Barta's bound for the Heisenberg model on a 19-site fragment of the honeycomb lattice

For 19 spins 1/2, H = Σ Sᵢ·Sⱼ over 21 bonds: 1–2, 1–3, 2–4, 3–7, 4–5, 4–8, 6–9, 7–8, 7–10, 8–11, 9–10, 9–12, 10–13, 11–14, 13–14, 13–15, 14–16, 15–18, 16–17, 16–19, 18–19. Bound the lowest energy E with total Sᶻ = 3/2, and the step from E to the lowest energy with Sᶻ = 5/2.

Bounds are rounded outwards (lower ones down, upper ones up) unless marked “about”. Errors and the step's range come from the printed bounds.

Rotating the sublattice {1,4,7,9,11,13,16,18} by π about z (Marshall) makes every exchange element −1/2, so E ≥ min Hψ/ψ for any ψ > 0 on the 75,582 configurations with 8 spins down. By Lieb–Mattis the ground state has spin (11 − 8)/2 = 3/2, so E is its energy. If a counts antiparallel bonds, ψ = 1 has Hψ/ψ = 5.25 − a. As a is at most 21 and averages 21×2×8×11/(19×18) = 616/57, −15.75 ≤ E ≤ −5.557.

Take ψ = tᵃ with t = 1.36. Exchanging an antiparallel bond's spins adds −½t^(the change in a) to the diagonal energy. The worst configuration at each a:
a | configurations | down spins of the worst | Hψ/ψ
21 | 1 | {1,4,7,9,11,13,16,18} | −5.25 − ½(8t⁻² + 6t⁻³ + 7t⁻⁴) ≥ −9.629
19 | 12 | {1,5,7,9,11,13,16,18} | −4.25 − ½(t² + 1 + t⁻¹ + 7t⁻² + 4t⁻³ + 5t⁻⁴) ≥ −9.461
18 | 40 | {1,4,7,8,9,13,16,18} | −3.75 − ½(t³ + 1 + 2t⁻¹ + 10t⁻² + 2t⁻³ + 2t⁻⁴) ≥ −9.637
17 | 265 | {1,4,7,9,10,11,16,18} | −3.25 − ½(t⁴ + 3 + 2t⁻¹ + 7t⁻² + 3t⁻³ + t⁻⁴) ≥ −9.831
16 | 794 | {1,4,8,9,10,14,16,18} | −2.75 − ½(10 + 4t⁻¹ + 2t⁻²) ≥ −9.762
15 | 2208 | {1,5,7,9,10,11,16,18} | −2.25 − ½(t⁴ + t² + 5 + 3t⁻¹ + 4t⁻² + t⁻³) ≥ −9.769
14 | 4862 | {2,4,7,9,10,14,16,18} | −1.75 − ½(2t² + 2t + 8 + t⁻¹ + t⁻²) ≥ −9.598
13 | 8668 | {1,5,7,9,10,11,17,18} | −1.25 − ½(t⁴ + 2t² + t + 6 + 2t⁻¹ + t⁻²) ≥ −9.496
12 | 11,675 | {2,4,7,8,9,10,16,18} | −0.75 − ½(t⁴ + 2t³ + 2t² + 4 + 2t⁻² + t⁻³) ≥ −9.565
11 | 13,338 | {1,5,9,10,11,13,14,18} | −0.25 − ½(2t⁴ + t³ + t² + t + 5 + t⁻²) ≥ −9.304
10 | 12,682 | {2,4,7,8,9,10,16,19} | 0.25 − ½(t⁴ + 2t³ + 4t² + 3) ≥ −9.176
9 | 9865 | {1,2,9,10,13,14,16,19} | 0.75 − ½(t⁴ + 3t³ + 3t² + 2) ≥ −8.509
8 | 6341 | {1,3,5,6,11,13,14,15} | 1.25 − ½(2t⁴ + 2t³ + 4t²) ≥ −8.386
7 | 3152 | {1,2,6,9,10,11,13,14} | 1.75 − ½(2t⁴ + 3t³ + 2t²) ≥ −7.294
6 | 1238 | {4,5,6,8,11,13,14,15} | 2.25 − ½(3t⁴ + t³ + 2t²) ≥ −5.989
5 | 375 | {1,3,7,8,10,11,13,14} | 2.75 − ½(3t⁴ + t³ + t²) ≥ −4.565
4 | 52 | {2,4,5,6,8,9,11,12} | 3.25 − ½(2t⁴ + t³ + t²) ≥ −2.354
3 | 12 | {1…6,9,12} | 3.75 − ½(2t⁴ + t³) ≥ −0.929
2 | 2 | {1…5,7,8,11} | 4.25 − ½(t⁴ + t³) ≥ 1.281
So E ≥ −9.831. Raising t worsens the row a = 15, and lowering it a = 17. Numerically, those values of a hold 15% and 16% of the true state's weight.

For comparison, H is the sum of the stars of 2 and 3 bonds around {1,4,7,9,11,13,16,18}, with the minima −(2 + 2)/4 and −(3 + 2)/4, so E ≥ −3×1 − 5×1.25 = −9.25.

The eigenvector certifies −8.47017 ≤ E ≤ −8.47016. Barta's and Rayleigh's bounds, each optimized, with parameters counted after symmetry and errors relative to that upper end:
  tᵃ (1 parameter, 0.3 s): −9.831 (16%) and −7.825 (7.6%)
  a factor per bond and site (21 parameters, 1 s): −9.061 (7.0%) and −8.087 (4.5%)
  + pairs at distance 2 (38 parameters, 2 s): −8.962 (5.8%) and −8.302 (2.0%)
  + all pairs (83 parameters, 12 s): −8.780 (3.7%) and −8.411 (0.70%)
Rayleigh's best t is about 1.612, and at its unrounded value Barta's bound is about −14.9.

With 7 spins down, such functions give [−8.132, −7.775]. So by them alone the step lies between −8.132 + 8.411 = 0.279 and −7.775 + 8.78 = 1.005. That sector's eigenvector certifies [−7.80517, −7.80516], and the two eigenvectors narrow the difference to [0.66499, 0.66501].